Lower bounds from smaller clusters, for a negative biexciton with hole mass 2 and electron masses 1.5, 1.5 and 1 in a plane

Five point charges move in a continuous plane, with H = Σ pᵢ²/2mᵢ + Σᵢ<ⱼ qᵢqⱼ/rᵢⱼ and ħ = 1. Particles 1 to 5 have charges +1, +1, −1, −1, −1 and masses 2, 2, 1.5, 1.5, 1. E is the bottom of the spectrum, at zero total momentum, with identical particles symmetric in space. Labels such as 13 name groups of particles. Bound E by splitting H.

Bounds are rounded outwards (lower ones down, upper ones up). Gaps, and percentages of them, come from the printed numbers.

If H is split into pieces, E is at least the sum of their ground energies. An attraction −g/r with kinetic energy νk²/2, where the momentum k is conjugate to the separation, has the ground energy −2g²/ν. An isolated pair has ν = 1/mᵢ + 1/mⱼ:
attracting pairs | g | ν | energy alone
13, 14, 23, 24 | 1 | 7/6 | −12/7
15, 25 | 1 | 1.5 | −4/3

Drop the repulsions (12, 34, 35, 45) and divide each particle's kinetic energy equally among its attractions. Rounded down, the pairs get ν₁₃ = ν₁₄ = ν₂₃ = ν₂₄ = 0.5; ν₁₅ = ν₂₅ = 2/3, so E ≥ −2[4 × 1/0.5 + 2 × 1/(2/3)] = −22.000. Better, particle 1 gives 0.45 to 13, 0.44 to 14 and 0.11 to 15; 2 gives 0.45 to 23, 0.44 to 24 and 0.11 to 25; 3 gives 0.5 to 13 and 0.5 to 23; 4 gives 0.5 to 14 and 0.5 to 24; 5 gives 0.5 to 15 and 0.5 to 25. Then ν₁₃ = ν₂₃ = 0.5583; ν₁₄ = ν₂₄ = 0.5533; ν₁₅ = ν₂₅ = 0.555, and E ≥ −2[2 × 1/0.5583 + 2 × 1/0.5533 + 2 × 1/0.555] ≥ −21.602.

At zero total momentum p₁ can be eliminated, and any combination Σcₙpₙ with cⱼ − cᵢ = 1 (and c₁ = 0) is conjugate to the separation of i and j. A semidefinite program picks
k₁₃ = 0.492p₂ + p₃ + 0.348p₄ + 0.348p₅, ν₁₃ = 0.782
k₁₄ = 0.492p₂ + 0.348p₃ + p₄ + 0.348p₅, ν₁₄ = 0.782
k₁₅ = 0.364p₂ + 0.258p₃ + 0.258p₄ + p₅, ν₁₅ = 0.909
k₂₃ = −0.492p₂ + 0.508p₃ − 0.145p₄ − 0.144p₅, ν₂₃ = 0.782
k₂₄ = −0.492p₂ − 0.145p₃ + 0.508p₄ − 0.144p₅, ν₂₄ = 0.782
k₂₅ = −0.364p₂ − 0.106p₃ − 0.106p₄ + 0.636p₅, ν₂₅ = 0.909
To three decimals, Σνk² is 0.998p₂² + 1.166p₃² + 1.166p₄² + 1.499p₅² + 0.999p₂·p₃ + 0.999p₂·p₄ + 0.998p₂·p₅ + p₃·p₄ + 0.998p₃·p₅ + 0.998p₄·p₅, and twice the kinetic energy is p₂² + 1.167p₃² + 1.167p₄² + 1.5p₅² + p₂·p₃ + p₂·p₄ + p₂·p₅ + p₃·p₄ + p₃·p₅ + p₄·p₅. Unrounded, the latter minus the former is positive semidefinite. So E ≥ −2[4 × 1/0.782 + 2 × 1/0.909] ≥ −14.631.

A triple can also keep part of a repulsion. Each takes a positive part of the kinetic form, which fixes its three ν (rounded here, with their shares of the isolated values; the rest of each is spent in triples that lack that pair). Its energy is at least inf (hφ)/φ for its Hamiltonian h and any φ > 0 (Barta). Here log φ is a polynomial of 255 terms in compactified distances, and Bernstein expansions verify the infimum. With optimized shares:
134 (and likewise 234): potential −0.37/r₁₃ − 0.37/r₁₄ + 0.5/r₃₄, with ν₁₃ = 0.3572 (31%), ν₁₄ = 0.3572 (31%), ν₃₄ = 0.0759 (5.7%). Its pair 13 alone would have −0.7665, and the triple is above −0.7761.
135 (and likewise 145, 235, 245): potential −0.34/r₁₃ − 0.405/r₁₅ + 0.5/r₃₅, with ν₁₃ = 0.3210 (28%), ν₁₅ = 0.4555 (30%), ν₃₅ = 0.1092 (6.6%). Its pair 15 alone would have −0.7202, and the triple is above −0.7328.
123 (and likewise 124): potential −0.29/r₁₃ − 0.29/r₂₃ + 0.395/r₁₂, with ν₁₃ = 0.3208 (27%), ν₂₃ = 0.3208 (27%), ν₁₂ = 0.0140 (1.4%). Its pair 13 alone would have −0.5243, and the triple is above −0.5523.
125: potential −0.19/r₁₅ − 0.19/r₂₅ + 0.21/r₁₂, with ν₁₅ = 0.2827 (19%), ν₂₅ = 0.2827 (19%), ν₁₂ = 0.0091 (0.91%). Its pair 15 alone would have −0.2554, and the triple is above −0.3139.
So E ≥ −2 × 0.7761 − 4 × 0.7328 − 2 × 0.5523 − 0.3139 ≥ −5.902.

From above, 300 correlated Gaussians give E ≤ −3.963, in ball arithmetic. Relative to that energy:
pieces | E ≥ | gap | seconds
pairs, equal shares | −22.000 | 455% | –
pairs, tuned shares | −21.602 | 445% | –
pairs, mixed momenta | −14.631 | 269% | 0.02
triples | −5.902 | 49% | 130
Thus −5.902 ≤ E ≤ −3.963, from the row for triples. Triples close 82% of the gap that pairs leave.

The rest is uncertified. The triples' own trial energies add up to −5.824, so up to about 4.0% of their gap comes from bounding them, and the rest from the splitting. With the repulsions dropped, the best triples would give about −13.9. In the Gaussian state the repulsion is 1.48 (12), 1.33 (34) and 2.04 (35, 45), or 45% of the pairs' gap of 10.668. Each triple's mean in that state exceeds its bound. The last column is the loss, relative to |E|, of the best splitting without that triple and its copies.
triple | mean | excess, over all copies | loss without it
134 (×2) | −0.5470 | 0.4582 | 29%
135 (×4) | −0.4972 | 0.9424 | 59%
123 (×2) | −0.3740 | 0.3566 | 28%
125 | −0.1326 | 0.1813 | 3.1%

The relaxations' optimal ⟨1/r⟩, beside the Gaussian state's:
pairs | coupling | pairs' optimum | triples' optimum | Gaussians
12 | +1 | dropped | 1.0 | 1.48
13, 14, 23, 24 | −1 | 5.12 | 2.6 | 2.40
15, 25 | −1 | 4.40 | 2.2 | 1.58
34 | +1 | dropped | 0.77 | 1.33
35, 45 | +1 | dropped | 0.67 | 1.02